Local energies of the spin-1 XY chain with single-ion anisotropy and rhombic anisotropy

Each site n ∈ ℤ has a spin Sₙ of length 1 (ħ = 1), and

H = Σₙ [SˣₙSˣₙ₊₁ + 0.75 SʸₙSʸₙ₊₁ + (Sᶻₙ)² − 0.25 [(Sˣₙ)² − (Sʸₙ)²]].

Bound the ground-state energy per site, e, by Barta's inequality with Jastrow functions.

Bounds are rounded outwards (lower ones down, upper ones and ⟨H⟩ up), but values after ≈ are rounded to the nearest. Gaps come from the printed bounds.

Turning S₁, S₃, … by π about z leaves no positive off-diagonal element. The ground state is then nonnegative, so for any ψ > 0, e is an average of the local energy Hψ/ψ per site over configurations, and at least its minimum. For spins of length s and z component m, put ψ = φ Π √binomial(2s, s + m). A step from m to m ± 1 then contributes s ∓ m in place of a square root. In patterns, +, 0 and − are m = 1, 0 and −1.

For φ = 1 the local energy is 0.5 on the repeated pattern +, −1 on 0, −0.625 on +0, −0.25 on ++0, −0.75 on +00 and −0.8125 on +0+−, and a search of all patterns finds nothing lower than −1.

For φ = Πₙ u^((Sᶻₙ)²) v^(SᶻₙSᶻₙ₊₁), lowering Sᶻₙ and lowering Sᶻₙ₊₁ multiplies φ by u^(−2Sᶻₙ − 2Sᶻₙ₊₁ + 2) v^(−Sᶻₙ₋₁ − Sᶻₙ − Sᶻₙ₊₁ − Sᶻₙ₊₂ + 1); lowering Sᶻₙ and raising Sᶻₙ₊₁, by u^(−2Sᶻₙ + 2Sᶻₙ₊₁ + 2) v^(−Sᶻₙ₋₁ + Sᶻₙ − Sᶻₙ₊₁ + Sᶻₙ₊₂ − 1); lowering Sᶻₙ twice, by v^(−2Sᶻₙ₋₁ − 2Sᶻₙ₊₁) (with the values before the move).

pattern | local energy | at u = 6/7, v = 7/8
+ | 1 − 0.25(u⁻²v⁻³ + v⁻⁴) | 0.0656
0 | −0.875u²v⁻¹ − 0.125u²v | −0.8151
+0 | 0.375 − 0.125v⁻¹ − 0.875v | −0.5335
+− | 1 − 1.75u⁻²v³ − 0.25v⁴ | −0.7423
+0− | 1/12 − (7/12)u⁻²v − 0.25v² | −0.8028
++−− | 0.75 − 0.875u⁻²v⁻¹ − 0.125u⁻²v | −0.7600
+00− | 0.5 − 0.4375u⁻²v − 0.5v − 0.125v² − (7/64)u²v⁻³ − (9/64)u²v | −0.7646

Each piece of the local energy depends on at most four consecutive spins, so a configuration is a path through overlapping words, and the lowest is a cycle. The table shows a few, including the lowest from a search of them all, the pattern 0, so e ≥ −639/784 ≈ −0.8151.

A matrix-product state of bond dimension 16 gives e ≤ −0.7065. Each row below optimizes one factor for every product of z components of its type and of even degree. The factors printed above were simplified, so a row of the same type can do better. A gap is the distance to −0.7065 as a fraction of that bound's depth below the infinite-temperature energy of 2/3.

products | factors | e ≥ | gap | some lowest patterns | ⟨H⟩ in ψ | time
one site | 1 | −1 | 21% | 0, +− | −0.62499 | 0.01 s
pairs, distance ≤ 1 | 2 | −0.806 | 7.2% | 0, +−0, ++−− | −0.693 | 0.01 s
pairs, distance ≤ 2 | 3 | −0.770 | 4.6% | 0, +−, ++−− | −0.7033 | 0.01 s
pairs, distance ≤ 3 | 4 | −0.758 | 3.8% | +, 0, +− | −0.7037 | 0.05 s
pairs, distance ≤ 4 | 5 | −0.756 | 3.6% | +, 0, +− | not computed | 0.5 s
degree ≤ 4, distance ≤ 2 | 8 | −0.745 | 2.8% | 0, +−, +0−0 | −0.7047 | 0.02 s
degree ≤ 4, distance ≤ 3 | 17 | −0.725 | 1.3% | +, 0, +− | −0.70616 | 0.2 s

So local energies and that state give −0.725 ≤ e ≤ −0.7065. The lower bound comes from the optimized factors of the row “degree ≤ 4, distance ≤ 3”, by a separate certificate that is not printed. For comparison, locally translation-invariant density matrices on four spins give e ≥ −0.720 (0.06 s), a gap of 0.0135, which is 1.4 times narrower than the 0.0185 of local energies. Altogether, with those density matrices, −0.720 ≤ e ≤ −0.7065.